One electron on the bare nuclei of C₅H₄N₂O (SMILES O=Nc1cccnc1)

The 12 nuclei of C₅H₄N₂O are fixed by this idealized Z-matrix, in bohr and degrees:
O1
N2 O1 2.35
C3 N2 2.6 O1 114
C4 C3 2.65 N2 119 O1 180
C5 C4 2.65 C3 120 N2 180
C6 C5 2.6 C4 118 C3 0
N7 C6 2.55 C5 124 C4 0
C8 N7 2.55 C6 117 C5 0
H9 C4 2.05 C3 120 N2 0
H10 C5 2.05 C4 121 C3 180
H11 C6 2.05 C5 121 C4 180
H12 C8 2.05 C3 121 N2 0
One nonrelativistic electron in ℝ³ has H = −½Δ − Σ Zᵢ/rᵢ in atomic units. We enclose the deepest levels of this ion, C₅H₄N₂O⁵⁵⁺.

Bounds are rounded outwards (lower ones down, upper ones up). Percentages come from the printed numbers.

Near a nucleus Z, the other 11 attract by Φ + U₁ + U₂ + …, where the multipole Uₗ has the angular mean square (Mₗrˡ)²/(2l+1), so M₁ is the field. Its 1s level should be near e = −Z²/2 − Φ. Distances are shown rounded, but all sums use them unrounded.
O1: Φ = 7/2.35 + 6/4.15 + 6/6.59 + 6/8.74 + 6/9.03 + 7/7.59 + 6/5.04 + 1/7.28 + 1/10.6 + 1/11.0 + 1/4.60 ≈ 9.337, so e ≈ −41.337. The fields, 1.3 from N2, 0.35 from C3, 0.24 from C8, 0.14 from C4 and 7 more, combine to M₁ = 2.10; M₂ = 0.607 and M₃ = 0.231.
N2: Φ = 8/2.35 + 6/2.6 + 6/4.52 + 6/6.95 + 6/7.80 + 7/6.99 + 6/4.63 + 1/4.96 + 1/8.62 + 1/9.84 + 1/5.18 ≈ 11.581, so e ≈ −36.081. The fields, 1.4 from O1, 0.89 from C3, 0.29 from C4, 0.28 from C8 and 7 more, combine to M₁ = 1.78; M₂ = 0.704 and M₃ = 0.344.
C3: Φ = 8/4.15 + 7/2.6 + 6/2.65 + 6/4.59 + 6/5.20 + 7/4.59 + 6/2.64 + 1/4.08 + 1/6.46 + 1/7.24 + 1/4.09 ≈ 13.924, so e ≈ −31.924. The fields, 1.0 from N2, 0.86 from C8, 0.85 from C4, 0.46 from O1 and 7 more, combine to M₁ = 0.337; M₂ = 0.720 and M₃ = 0.310.
C4: Φ = 8/6.59 + 7/4.52 + 2×6/2.65 + 2×6/4.50 + 7/5.27 + 1/2.05 + 1/4.10 + 1/6.39 + 1/6.40 ≈ 12.328, so e ≈ −30.328. The fields, 0.85 from C3, 0.85 from C5, 0.34 from N2, 0.30 from C6 and 7 more, combine to M₁ = 1.54; M₂ = 0.561 and M₃ = 0.240.
C5: Φ = 8/8.74 + 7/6.95 + 6/4.59 + 6/2.65 + 6/2.6 + 7/4.55 + 6/5.16 + 1/4.08 + 1/2.05 + 1/4.06 + 1/7.21 ≈ 11.621, so e ≈ −29.621. The fields, 0.89 from C6, 0.85 from C4, 0.34 from N7, 0.28 from C3 and 7 more, combine to M₁ = 1.66; M₂ = 0.520 and M₃ = 0.250.
C6: Φ = 8/9.03 + 7/7.80 + 6/5.20 + 6/4.50 + 6/2.6 + 7/2.55 + 6/4.35 + 1/6.37 + 1/4.06 + 1/2.05 + 1/6.16 ≈ 11.758, so e ≈ −29.758. The fields, 1.1 from N7, 0.89 from C5, 0.32 from C8, 0.30 from C4 and 7 more, combine to M₁ = 1.69; M₂ = 0.582 and M₃ = 0.281.
N7: Φ = 8/7.59 + 7/6.99 + 6/4.59 + 6/5.27 + 6/4.55 + 2×6/2.55 + 1/7.32 + 1/6.39 + 1/3.89 + 1/3.88 ≈ 11.333, so e ≈ −35.833. The fields, 0.92 from C6, 0.92 from C8, 0.29 from C5, 0.28 from C3 and 7 more, combine to M₁ = 1.91; M₂ = 0.536 and M₃ = 0.249.
C8: Φ = 8/5.04 + 7/4.63 + 6/2.64 + 6/4.50 + 6/5.16 + 6/4.35 + 7/2.55 + 1/6.38 + 1/7.21 + 1/6.16 + 1/2.05 ≈ 12.934, so e ≈ −30.934. The fields, 1.1 from N7, 0.86 from C3, 0.33 from N2, 0.32 from C6 and 7 more, combine to M₁ = 1.39; M₂ = 0.657 and M₃ = 0.265.

Cutting space into disjoint balls and their exterior, with Neumann conditions, lowers every level. For a nucleus alone in a ball of radius d, the slopes of hydrogen's regular s and p solutions at Zd give floors, in units of Z²: O (d = 0.9) has its first two levels above −0.501×64 and −0.167×64; N (d = 0.8) has its first two levels above −0.503×49 and −0.181×49; C (d = 0.9) has its first two levels above −0.504×36 and −0.183×36; H (d = 0.6) has no level under −2.557. In C3's ball the others attract by at most Σ Z/(distance − 0.9) ≈ 8/3.25 + 7/1.7 + 6/1.75 + 6/3.69 + 6/4.30 + 7/3.69 + 6/1.74 + 1/3.18 + 1/5.56 + 1/6.34 + 1/3.19, which rounds up to 19.4. The exterior's potential is harmonic, so it is lowest on some ball's surface. For each ball, here are that attraction, the floors under its first two levels, and the floor under the potential on its surface.
ball | others | first | second | surface
O1 | 12.4 | −44.5 | −23.1 | −21.3
N2 | 15.4 | −40.1 | −24.3 | −24.2
C3 | 19.4 | −37.6 | −26.0 | −26.1
C4 | 16.7 | −34.9 | −23.3 | −23.4
C5 | 15.8 | −34.0 | −22.4 | −22.5
C6 | 16.2 | −34.4 | −22.8 | −22.9
N7 | 14.7 | −39.4 | −23.6 | −23.5
C8 | 17.8 | −36.0 | −24.4 | −24.5
H12 (the worst H) | 15.0 | −17.6 | – | −16.7
So at most 8 levels lie under ρ = −26.1, set by C3's surface, and the ground energy is at least −44.5, against −1568 for the united atom.

With that count, Temple's lower bound lies about σ²/(−26.1 − e) under the energy of a trial function with variance σ². A plain 1s has σ² ≈ M₁²/Z² + 9M₂²/2Z⁴ + 45M₃²/Z⁶. The factor 1 + Σ Uₗ(1/(lZ²) + r/((l+1)Z)), over l ≤ L, cancels those multipoles and gains about 9M₁²/4Z⁴ + 15M₂²/2Z⁶ + 525M₃²/8Z⁸.
O1: σ² ≈ 2.10²/64 + 0.607²/910 + 0.231²/5825 ≈ 0.069, and with every remainder bounded it is at most 0.070, costing 0.070/15.2 = 0.0046. Polarizing gains 0.0024 + 1.1×10⁻⁵ + 2.1×10⁻⁷, and leaves σ² ≤ 0.00063, 6.1×10⁻⁵, 4.7×10⁻⁵ for L = 1, 2, 3.
N2: σ² ≈ 1.78²/49 + 0.704²/534 + 0.344²/2614 ≈ 0.066, and with every remainder bounded it is at most 0.066, costing 0.066/9.98 = 0.0066. Polarizing gains 0.0030 + 3.2×10⁻⁵ + 1.3×10⁻⁶, and leaves σ² ≤ 0.0011, 0.00014, 7.4×10⁻⁵ for L = 1, 2, 3.
C3: σ² ≈ 0.337²/36 + 0.720²/288 + 0.310²/1037 ≈ 0.0050, and with every remainder bounded it is at most 0.0052, costing 0.0052/5.82 = 0.00089. Polarizing gains 0.00020 + 8.3×10⁻⁵ + 3.8×10⁻⁶, and leaves σ² ≤ 0.0020, 0.00012, 9.8×10⁻⁶ for L = 1, 2, 3.
C4: σ² ≈ 1.54²/36 + 0.561²/288 + 0.240²/1037 ≈ 0.067, and with every remainder bounded it is at most 0.068, costing 0.068/4.23 = 0.016. Polarizing gains 0.0041 + 5.1×10⁻⁵ + 2.3×10⁻⁶, and leaves σ² ≤ 0.0015, 0.00023, 0.00016 for L = 1, 2, 3.
C5: σ² ≈ 1.66²/36 + 0.520²/288 + 0.250²/1037 ≈ 0.078, and with every remainder bounded it is at most 0.078, costing 0.078/3.52 = 0.022. Polarizing gains 0.0048 + 4.3×10⁻⁵ + 2.4×10⁻⁶, and leaves σ² ≤ 0.0015, 0.00028, 0.00020 for L = 1, 2, 3.
C6: σ² ≈ 1.69²/36 + 0.582²/288 + 0.281²/1037 ≈ 0.081, and with every remainder bounded it is at most 0.082, costing 0.082/3.66 = 0.022. Polarizing gains 0.0050 + 5.4×10⁻⁵ + 3.1×10⁻⁶, and leaves σ² ≤ 0.0017, 0.00033, 0.00023 for L = 1, 2, 3.
N7: σ² ≈ 1.91²/49 + 0.536²/534 + 0.249²/2614 ≈ 0.075, and with every remainder bounded it is at most 0.076, costing 0.076/9.73 = 0.0078. Polarizing gains 0.0034 + 1.8×10⁻⁵ + 7.1×10⁻⁷, and leaves σ² ≤ 0.00070, 0.00013, 9.1×10⁻⁵ for L = 1, 2, 3.
C8: σ² ≈ 1.39²/36 + 0.657²/288 + 0.265²/1037 ≈ 0.055, and with every remainder bounded it is at most 0.056, costing 0.056/4.83 = 0.012. Polarizing gains 0.0034 + 6.9×10⁻⁵ + 2.7×10⁻⁶, and leaves σ² ≤ 0.0018, 0.00021, 0.00012 for L = 1, 2, 3.

Lehmann's method treats the 8 functions together: if (H−λ)(H−ρ) is negative on the span of m of them, m levels lie between λ and ρ. Terms between sites are bounded by Cauchy–Schwarz. This and Ritz's upper bounds take 1.3 s of interval arithmetic. The table has each level's enclosure without polarization, its widths before rounding as L grows, and the best enclosure.
level | near | L=0 | widths at L=1, 2, 3 | best | width/Φ
1 | O1 | [−41.3413, −41.3367] | 4×10⁻⁵, 4×10⁻⁶, 3×10⁻⁶ | [−41.339167, −41.339163] | 4×10⁻⁵%
2 | N2 | [−36.0874, −36.0807] | 0.0001, 1×10⁻⁵, 7×10⁻⁶ | [−36.083794, −36.083786] | 7×10⁻⁵%
3 | N7 | [−35.8413, −35.8334] | 7×10⁻⁵, 1×10⁻⁵, 8×10⁻⁶ | [−35.836955, −35.836946] | 8×10⁻⁵%
4 | C3 | [−31.92507, −31.92417] | 0.0003, 2×10⁻⁵, 3×10⁻⁶ | [−31.924468, −31.924464] | 3×10⁻⁵%
5 | C8 | [−30.946, −30.933] | 0.0004, 4×10⁻⁵, 2×10⁻⁵ | [−30.93723, −30.93720] | 0.0002%
6 | C4 | [−30.344, −30.327] | 0.0003, 5×10⁻⁵, 3×10⁻⁵ | [−30.33170, −30.33166] | 0.0003%
7 | C6 | [−29.781, −29.758] | 0.0005, 0.0001, 7×10⁻⁵ | [−29.76327, −29.76320] | 0.0006%
8 | C5 | [−29.644, −29.620] | 0.0004, 8×10⁻⁵, 6×10⁻⁵ | [−29.62584, −29.62577] | 0.0006%

The N levels spread over at least 0.246, from N2 up to N7. The C levels spread over at least 2.29, from C3 up to C5. To more digits C6's e is in [−29.7581498, −29.7581497], so level 7 lies between 0.00505 and 0.00513 below it. The balls' −44.5 was 7.6% too low.